Density-matrix bounds for ClClO as O–Cl1–Cl2 bends, (4e, 4o)

The model geometry is Cs, with these bond lengths in Å: Cl1–O 1.52; Cl1–Cl2 2.20. Angle: Cl2–Cl1–O 115°. From there the angle O–Cl1–Cl2 is set to θ = 90°, 105°, 120°, 135°, 150° and 165°. At each point H is the Coulomb Hamiltonian of 4 electrons in the 4 natural orbitals of a ¹A′ CASSCF/cc-pVDZ solution, with 19 inner orbitals (14 a′, 5 a″) kept full. This finite model is defined by its integrals in double precision, and its lower bounds say nothing about the continuum.

Orbitals at 120° (Cs labels; main atomic weights):
1 (a′): σ(Cl1–O); O 2p 54%, Cl1 3p 42%
2 (a′): mixed; O 2p 65%, Cl2 3p 26%
3 (a′): σ*(Cl1–Cl2); Cl2 3p 31%, O 2p 30%, Cl1 3p 30%
4 (a′): σ*(Cl1–O); Cl1 3p 44%, O 2p 36%

E(θ) is H's lowest singlet eigenvalue, in millihartree (mEh) from −993.633 hartree. The correlation energy will mean its depth below the restricted Hartree–Fock solution of H that is reached from Φ, the closed-shell determinant of these orbitals with most weight in that state. How do the lower bounds hold up along this path, and do MP2 or coupled cluster fall below them?

Energy bounds are rounded outwards (lower ones down, upper ones up), and MP2, CCSD and CCSD(T) energies towards E. The bounds' gaps, and the percentages that follow, come from the printed numbers.

⟨H⟩ is linear in the one- and two-electron density matrices (the moments), so its minimum under conditions that every state obeys is a lower bound, here certified in interval arithmetic. The minimizing moments are called the optimum. With annihilators a, occupations n = a†a and their total N, ⟨B†B⟩ ≥ 0 for any linear combination B of monomials aa (D), a†a† (Q) or a†a (G). For aaa (T1) or a†aa (T2), the three-electron terms cancel in ⟨B†B + BB†⟩ ≥ 0. The moments are spin-invariant, and obey the sum rules ⟨X(N − 4)⟩ = ⟨XS_z⟩ = 0 for X = 1 or a†a.

Full CI gives the trial state Ψ (¹A′), which is numerically exact, so the gaps below are the lower bounds' own slack.
θ | natural occupations | weight of Φ | correlation energy | E ≤
90° | 1.96 1.84 0.16 0.04 | 0.90 | 92.0 | −74.659
105° | 1.96 1.87 0.13 0.04 | 0.92 | 89.9 | −92.834
120° | 1.96 1.86 0.14 0.04 | 0.91 | 92.2 | −95.878
135° | 1.96 1.83 0.17 0.04 | 0.90 | 97.4 | −88.136
150° | 1.96 1.76 0.24 0.03 | 0.87 | 107 | −72.568
165° | 1.97 1.64 0.36 0.03 | 0.81 | 126 | −52.469

Lower bounds, with each gap as a share of the correlation energy:
θ | DQ | DQG | DQG+T1 | DQG+T1+T2
90° | −299 (244%) | −78.99 (4.7%) | −76.105 (1.6%) | −74.943 (0.31%)
105° | −321 (254%) | −96.88 (4.5%) | −94.374 (1.7%) | −93.162 (0.36%)
120° | −323 (246%) | −99.93 (4.4%) | −97.378 (1.6%) | −96.141 (0.29%)
135° | −311 (229%) | −92.26 (4.2%) | −89.487 (1.4%) | −88.301 (0.17%)
150° | −287 (200%) | −76.52 (3.7%) | −73.633 (1.0%) | −72.639 (0.066%)
165° | −258 (163%) | −55.68 (2.5%) | −53.169 (0.56%) | −52.489 (0.016%)
mean seconds | 0.01 | 0.02 | 0.02 | 0.06

Next is the DQG optimum, uncertified. An eigenvalue is the least value of a condition's mean square over B with coefficients of norm 1 (– if above −10⁻⁵).
θ | DQG gap | largest difference from Ψ's occupations | T1 eigenvalue | T2 eigenvalue | gap closed by T1
90° | 4.331 | 0.0088 | −0.0081 | −0.013 | 67%
105° | 4.046 | 0.0092 | −0.0075 | −0.011 | 62%
120° | 4.052 | 0.0084 | −0.0077 | −0.012 | 63%
135° | 4.124 | 0.0066 | −0.0085 | −0.013 | 67%
150° | 3.952 | 0.0056 | −0.0079 | −0.012 | 73%
165° | 3.211 | 0.010 | −0.0066 | −0.012 | 78%

At 90°, where the DQG gap is largest in mEh, Ψ has the leading weights |2200⟩ 0.903, |2020⟩ 0.067, |1111⟩ 0.016 (digits are occupations of that point's natural orbitals, in order). The DQG optimum violates T1, for example on orbitals 1 [σ(Cl1–O)], 2 [mixed], 3 [σ*(Cl1–Cl2)] and 4 [σ*(Cl1–O)]. Take B₁ = a₃↓a₃↑a₁↑ and B₂ = a₄↑a₃↑a₂↓ (braces are anticommutators).
rounded mean of | Ψ | DQG
{B₁†, B₁} = n₁↑n₃↑n₃↓ + (1−n₁↑)(1−n₃↑)(1−n₃↓) = 1 − n₁↑ − n₃↑ − n₃↓ + n₁↑n₃↑ + n₁↑n₃↓ + n₃↑n₃↓ | 0.0780 | 0.0836
{B₂†, B₂} = n₂↓n₃↑n₄↑ + (1−n₂↓)(1−n₃↑)(1−n₄↑) | 0.0042 | 0.0009
{B₁†, B₂} = [n₃↑ + (1−n₃↑)]a†₁↑a†₃↓a₄↑a₂↓ = a†₁↑a†₃↓a₄↑a₂↓ | −0.0163 | −0.0196
In the last column the cross term's size exceeds the Cauchy–Schwarz limit √(0.0836×0.0009) = 0.0087. For B = B₁ + 3B₂, ⟨B†B + BB†⟩ = 0.0836 + 9×0.0009 − 6×0.0196 = −0.0259, against 0.0180 in Ψ. Alone, this 2×2 block gives E ≥ −78.17, closing 19% of the gap.

At 120°, Ψ has the leading weights |2200⟩ 0.913, |2020⟩ 0.058, |1111⟩ 0.015. The DQG optimum violates T1, for example on orbitals 1 [σ(Cl1–O)], 2 [mixed], 3 [σ*(Cl1–Cl2)] and 4 [σ*(Cl1–O)]. Take B₁ = a₃↓a₃↑a₁↑ and B₂ = a₄↑a₃↑a₂↓.
rounded mean of | Ψ | DQG
{B₁†, B₁} = n₁↑n₃↑n₃↓ + (1−n₁↑)(1−n₃↑)(1−n₃↓) = 1 − n₁↑ − n₃↑ − n₃↓ + n₁↑n₃↑ + n₁↑n₃↓ + n₃↑n₃↓ | 0.0684 | 0.0729
{B₂†, B₂} = n₂↓n₃↑n₄↑ + (1−n₂↓)(1−n₃↑)(1−n₄↑) | 0.0047 | 0.0020
{B₁†, B₂} = [n₃↑ + (1−n₃↑)]a†₁↑a†₃↓a₄↑a₂↓ = a†₁↑a†₃↓a₄↑a₂↓ | 0.0164 | 0.0190
In the last column the cross term's size exceeds the Cauchy–Schwarz limit √(0.0729×0.0020) = 0.0121. For B = B₁ − 3B₂, ⟨B†B + BB†⟩ = 0.0729 + 9×0.0020 − 6×0.0190 = −0.0231, against 0.0123 in Ψ. Alone, this 2×2 block gives E ≥ −99.21, closing 18% of the gap.

At 165°, Ψ has the leading weights |2200⟩ 0.806, |2020⟩ 0.175, |0202⟩ 0.0088. The DQG optimum violates T1, for example on orbitals 2 [nonbonding], 3 [in-plane π*(Cl1–O, Cl1–Cl2)] and 4 [σ*(Cl1–O)]. Take B₁ = a₄↓a₃↑a₂↑ and B₂ = a₄↑a₃↑a₂↓.
rounded mean of | Ψ | DQG
{B₁†, B₁} = n₂↑n₃↑n₄↓ + (1−n₂↑)(1−n₃↑)(1−n₄↓) = 1 − n₂↑ − n₃↑ − n₄↓ + n₂↑n₃↑ + n₂↑n₄↓ + n₃↑n₄↓ | 0.0009 | 0.0003
{B₂†, B₂} = n₂↓n₃↑n₄↑ + (1−n₂↓)(1−n₃↑)(1−n₄↑) | 0.0018 | −0.0008
{B₁†, B₂} = [n₃↑ + (1−n₃↑)]a†₂↑a†₄↓a₄↑a₂↓ = a†₂↑a†₄↓a₄↑a₂↓ | 0.0007 | 0.0026
The last column's −0.0008 for B₂ is already impossible, and the cross term makes it worse. For B = B₁ − B₂, ⟨B†B + BB†⟩ = 0.0003 − 0.0008 − 2×0.0026 = −0.0057, against 0.0013 in Ψ. Alone, this 2×2 block gives E ≥ −55.44, closing 7.5% of the gap.

MP2, CCSD (iterated from the CISD amplitudes) and CCSD(T) are floating-point values for the same H, on the restricted Hartree–Fock solution that Φ relaxes to.
θ | HOMO–LUMO gap (hartree) | MP2 | CCSD | CCSD(T)
90° | 0.48 | −52.8 | −71.3 | −73.91
105° | 0.53 | −75.2 | −90.3 | −92.01
120° | 0.52 | −78.5 | −93.6 | −95.05
135° | 0.47 | −69.0 | −86.0 | −87.32
150° | 0.42 | −49.4 | −70.5 | −71.76
165° | 0.35 | −22.1 | −50.57 | −51.74
All the values shown lie above the upper bounds, and so above E.

One point's lower bound and another's upper bound enclose E(165°) − E(120°), which the trial energies put at 43.409.
conditions | at least | at most | width over that
DQG | −55.68 − (−95.878) = 40.198 | −52.469 − (−99.93) = 47.461 | 17%
DQG+T1 | −53.169 − (−95.878) = 42.709 | −52.469 − (−97.378) = 44.909 | 5.1%
DQG+T1+T2 | −52.489 − (−95.878) = 43.389 | −52.469 − (−96.141) = 43.672 | 0.65%
DQG+T1 proves that 120° is the lowest of these points in this orbital space, whereas DQG cannot rule out 105°.